Certified bond orders and charges of a heptagonal bipyramid in the Hubbard model

The nine sites have one orbital each, and the 21 bonds are 1–2–…–8, 1–7, 1–8, 1–9, 2–8, 2–9, 3–8, 3–9, 4–8, 4–9, 5–8, 5–9, 6–8, 6–9 and 7–9. The Hamiltonian is H = −t Σ hᵢⱼ + Σ εᵢnᵢ + U Σ nᵢ↑nᵢ↓, where hᵢⱼ = Σσ (c†ᵢσ cⱼσ + h.c.) hops along a bond. Here t = 1 and U = 8, so energies are in units of t. The site energy εᵢ is 2 on sites 8 and 9, and 0 elsewhere.

Consider the lowest state of this finite lattice model with 10 electrons and total spin S = Sᶻ = 0, or the equal mixture if there are several. We bound its expectation values of nine local operators X, such as h₁₂, n₁, n₈↑n₈↓ and S₁·S₈. A bond's order is ⟨hᵢⱼ⟩/2.

Bounds are rounded outwards (lower ones down, upper ones up, after a tiny safety margin that can shift even round values). Ratios and percentages come from the printed numbers.

The one-electron levels are −4.243, −1.247 (twice), 0.445 (twice), 1.802 (twice), 2 and 4.243, so 10 free electrons close a shell below a gap of 1.357. A Lanczos vector of spin 0 over 15,876 determinants shows that the lowest singlet has ⟨H⟩ ≤ 5.6327, against 6.7785 for the best determinant found, a correlation energy of 1.1458. So that singlet's ⟨X⟩ lies between the least and greatest values over all moments that obey its ceiling on ⟨H⟩, make ⟨A†B⟩ a positive semidefinite matrix, and have ⟨A†Z⟩ = 0 for Z = Σnᵢ − 10 and the total Sᶻ and S⁺. They are also invariant under spin rotations and the 28 permutations of the sites that preserve H. A and B run over 1, cᵢσ, nᵢ, nᵢ↑nᵢ↓, cᵢ↑cᵢ↓ and the spins Sᵢ and the families below, together with adjoints, spin-rotated images and i ↔ j.

level | added | moments | ⟨H⟩ ≥ | room under the ceiling | room/correlation energy | seconds for all X
1 | nᵢ↓cᵢ↑ on the 9 sites | 46 | 3.2014 | 2.4313 | 212% | 0.8
2 | Sᶻᵢcⱼ↑ + S⁻ᵢcⱼ↓ on the 21 bonds; Sᶻᵢcₖ↑ + S⁻ᵢcₖ↓ on the 15 pairs i, k two bonds apart | 202 | 4.8716 | 0.7611 | 66% | 5.5
3 | nᵢcⱼ↑ on the 21 bonds; c†ᵢσ cⱼσ′ and cᵢσ cⱼσ′ on the 21 bonds; Sᶻᵢ(nⱼ↓ − ½)cⱼ↑ + S⁻ᵢ(nⱼ↑ − ½)cⱼ↓ on the 21 bonds; S⁺ᵢcⱼ↓ on the 21 bonds | 564 | 5.1732 | 0.4595 | 40% | 43
4 | stationarity conditions, ⟨[H, A†B]⟩ = 0, true of any eigenstate, for A and B of the form cᵢ↑ or nᵢ↓cᵢ↑ | 567 | 5.1738 | 0.4589 | 40% | 40

Each end of each interval on ⟨X⟩ has its own verified certificate.

X | free electrons | level 1 | level 2 | level 3 | level 4 | symmetry-averaged trial state
h₁₂ | 0.879 | [0.11, 1.07] | [0.30, 0.87] | [0.341, 0.798] | [0.353, 0.770] | 0.542
h₁₈ | 0.471 | [0.10, 0.54] | [0.21, 0.51] | [0.263, 0.492] | [0.276, 0.478] | 0.398
h₁₂ − h₁₈ | 0.408 | [−0.40, 0.89] | [−0.15, 0.60] | [−0.099, 0.488] | [−0.084, 0.460] | 0.144
n₁ | 1.353 | [1.02, 1.26] | [1.080, 1.203] | [1.100, 1.192] | [1.107, 1.178] | 1.154
n₈ | 0.264 | [0.61, 1.43] | [0.79, 1.22] | [0.830, 1.150] | [0.878, 1.123] | 0.961
n₁↑n₁↓ | 0.458 | [0.04, 0.28] | [0.108, 0.234] | [0.128, 0.226] | [0.135, 0.218] | 0.180
n₈↑n₈↓ | 0.017 | [−0.01, 0.46] | [0.00, 0.25] | [0.013, 0.197] | [0.037, 0.181] | 0.068
S₁·S₂ | −0.072 | [−0.64, 0.46] | [−0.35, 0.13] | [−0.287, 0.090] | [−0.287, 0.090] | −0.097
S₁·S₈ | −0.021 | [−0.22, 0.01] | [−0.134, −0.007] | [−0.130, −0.037] | [−0.126, −0.037] | −0.112

Level 3 proves that the interaction lowers ⟨S₁·S₈⟩. Level 4 proves that the interaction raises ⟨n₈↑n₈↓⟩. No level proves that ⟨h₁₂⟩ > ⟨h₁₈⟩, as in the trial state. Subtracting level 4's intervals of h₁₂ and h₁₈ would give [−0.125, 0.494], 1.14 times as wide as bounding the difference itself. Stationarity narrows the intervals by 0% for S₁·S₂ up to 23% for n₈.

A worse trial state raises the ceiling. At level 3 the interval for h₁₈ then grows like this:

ceiling raised by | room | interval | width/√room
0 | 0.4595 | [0.263, 0.492] | 0.34
0.5 | 0.9595 | [0.184, 0.514] | 0.34
1 | 1.4595 | [0.123, 0.525] | 0.33
7 | 7.4595 | [−0.247, 0.535] | 0.29

From the first row to the third, the width goes as the room to the power 0.49, near the ½ expected if the least energy at fixed ⟨X⟩ is quadratic in ⟨X⟩.